Relaxation rate of a facilitated spin chain

In equilibrium the sites of an infinite chain independently hold 0 or 1, with probabilities 1/5 and 4/5. Site i is redrawn at rate 1 if at least one of the sets {i + 1, i + 2} and {i + 1, i + 3} holds only 1's, and is frozen otherwise. Bound the generator's gap Δ.

All bounds are rounded outwards (lower ones down, upper ones up). The percentage width comes from the printed bounds, as does the percentage after “at least”, which is rounded down.

Minus the generator is H = Σhᵢ, where hᵢ = g(1 − average over site i), and the rate g depends on the context, which is written with a dot for that site. A site with 111 on its right is always mobile, so that string can spread to free any site, and only constants are invariant.

On 2 free sites (in parentheses) between fixed ones, the nonzero blocks of H are
(00,01,10,11)101 (and 2 more with this spectrum): [[4,−4,0,0], [−1,5,0,−4], [0,0,4,−4], [0,−1,−1,2]]/5, characteristic polynomial x(x − 1)(5x² − 10x + 4), eigenvalues 0, (5 − √5)/5, 1, (5 + √5)/5
(01,11)010 (and 2 more with this spectrum): [[4,−4], [−1,1]]/5, eigenvalues 0, 1

On 3 free sites, the nonzero blocks of H are
(000,001,010,011,100,101,110,111)101 (and 2 more with this spectrum): [[4,−4,0,0,0,0,0,0], [−1,5,0,−4,0,0,0,0], [0,0,8,−4,0,0,−4,0], [0,−1,−1,6,0,0,0,−4], [0,0,0,0,4,−4,0,0], [0,0,0,0,−1,5,0,−4], [0,0,−1,0,0,0,5,−4], [0,0,0,−1,0,−1,−1,3]]/5, characteristic polynomial x(x − 1)²(5x² − 10x + 4)(25x³ − 100x² + 115x − 32), eigenvalues 0, 0.409, (5 − √5)/5, 1 (×2), (5 + √5)/5, …
(001,011,101,111)010 (and 2 more with this spectrum): [[4,−4,0,0], [−1,5,0,−4], [0,0,4,−4], [0,−1,−1,2]]/5, characteristic polynomial x(x − 1)(5x² − 10x + 4), eigenvalues 0, (5 − √5)/5, 1, (5 + √5)/5
(010,110)100 (and 2 more with this spectrum): [[4,−4], [−1,1]]/5, eigenvalues 0, 1

A short certificate, checked exactly, is M = 0.02{h₁,h₂} + 0.08{h₂,h₃} + 0.9{h₃,h₄} + 0.8{h₁,h₃} + 0.2{h₂,h₄} + {h₁,h₄} + ΣᵢΣ_P aᵢ(P) Pᵢ ≥ 0, where h = ΣP, with one projector P for each context:
context | a₁, a₂, a₃, a₄ | 1 − Σa
·101 | 0.45, 0.01, 0.03, 0.43 | 0.08
·110, ·111 | 0.05, 0.05, 0.38, 0.44 | 0.08
The anticommutators have total weight 1 at each distance up to 3, as in H², and farther terms commute and have products ≥ 0. So the translates of M add up to at most H² − 0.08H, and Δ ≥ 0.08.

Upper bounds. A test function Σₓe^(ikx)uₓ gives Δ ≤ f/S, its Dirichlet form over its variance, per site. Below, [w] is 1 where the string w occurs and 0 elsewhere. For u = [000000] at k = 0, f sums probability × rate × |change|² over one direction of each move that contributes: 00000(1→0)101 0.000032768 × 1/5 × 1; 00000(1→0)11 64/390625 × 1/5 × 1. S is the Fourier sum of the covariances at all distances, and both come from unrounded values. The best few distinct bounds from each length of string, with k the best multiple of π/2 or π/3 for each u:
u | mean | covariance at distance 0, 1, … | k | S | f | Δ ≤
[0] | 1/5 | 4/25 | 0 | 4/25 | 384/3125 | 96/125
[00] | 1/25 | 24/625, 4/625 | 0 | 32/625 | 384/15625 | 12/25
[10] | 4/25 | 84/625, −16/625 | π | 116/625 | 0.098304 | 384/725
[000] | 1/125 | 124/15625, 24/15625, 4/15625 | 0 | 36/3125 | 384/78125 | 32/75
[100] | 4/125 | 484/15625, −16/15625, −16/15625 | π/2 | 516/15625 | 1536/78125 | 128/215
[0000] | 1/625 | 0.00160, 0.000317, 24/390625, 4/390625 | 0 | 928/390625 | 384/390625 | 12/29
[00000] | 1/3125 | 0.000320, 0.0000639, 0.0000127, 2.46×10⁻⁶, … | 0 | 0.0004788 | 0.0001966 | 0.411
[000000] | 1/15625 | 0.0000640, 0.0000128, 2.56×10⁻⁶, 5.08×10⁻⁷, … | 0 | 23424/244140625 | 384/9765625 | 25/61
Optimizing u on 2, 3, 7, 9 sites (2, 4, 64, 256 parameters, 0.3 s) gives Δ ≤ 0.469, 0.370, 0.267, 0.251.

Lower bounds. Let εₘ be the least nonzero level of m consecutive terms with the worst fixed boundary. Terms more than 3 apart commute, so their products are ≥ 0, and ‖h‖ ≤ 1. Squaring the block and adding its translates, as Knabe did, then gives Δ ≥ (mεₘ − 3²)/(m − 3), which no length below makes positive. More flexibly, a semidefinite program makes Σᵢⱼhᵢhⱼ/(m − |i − j|) − γΣhᵢ/m + Y⊗1 − 1⊗Y ≥ 0 on the block, where Y acts on the excited states of m − 1 terms, within each class of strings that they connect. Over all translates Y cancels and only distant products are missing, so H² ≥ γH and Δ ≥ γ.
m | largest matrix | εₘ ≥ | that boundary | unknowns in Y | γ | seconds
4 | 16 | 0.3464 | …101 | 105 | 0.172 | 0.07
5 | 32 | 0.3111 | …101 | 468 | 0.203 | 0.2
6 | 64 | 0.2886 | …101 | 1977 | 0.208 | 3
7 | 128 | 0.2733 | …101 | 8130 | 0.211 | 70
8 | 256 | 0.2623 | …101 | – | not run | 0.1

What mattered at m = 6. Each version of that inequality is limited by a worst block state (uncertified), whose products at distance 0, 1, … add up to about the best γ, in units of its energy. With Y = 0 it has 13, 25, 20, 16, 17, 9% of its energy on successive terms (averaged over degenerate states), whereas Y forces equal shares.
version | % of its energy in the leading contexts | products by distance | γ
Y = 0 | ·111: 65, ·101: 18, ·110: 17 | 1.0000, −0.6763, 0.0108, −0.2476, 0.0080, 0.0003 | 0.0953
no products beyond distance 3 | ·111: 67, ·101: 19, ·110: 14 | 1.000, −0.647, 0.007, −0.174 | 0.185
full | ·111: 69, ·101: 16, ·110: 15 | 1.000, −0.673, 0.003, −0.129, 0.007, 0.001 | 0.208

So 0.211 ≤ Δ ≤ 0.251, a width of 16% of the upper bound. The level ε₈ exceeds Δ by at least 4.5%.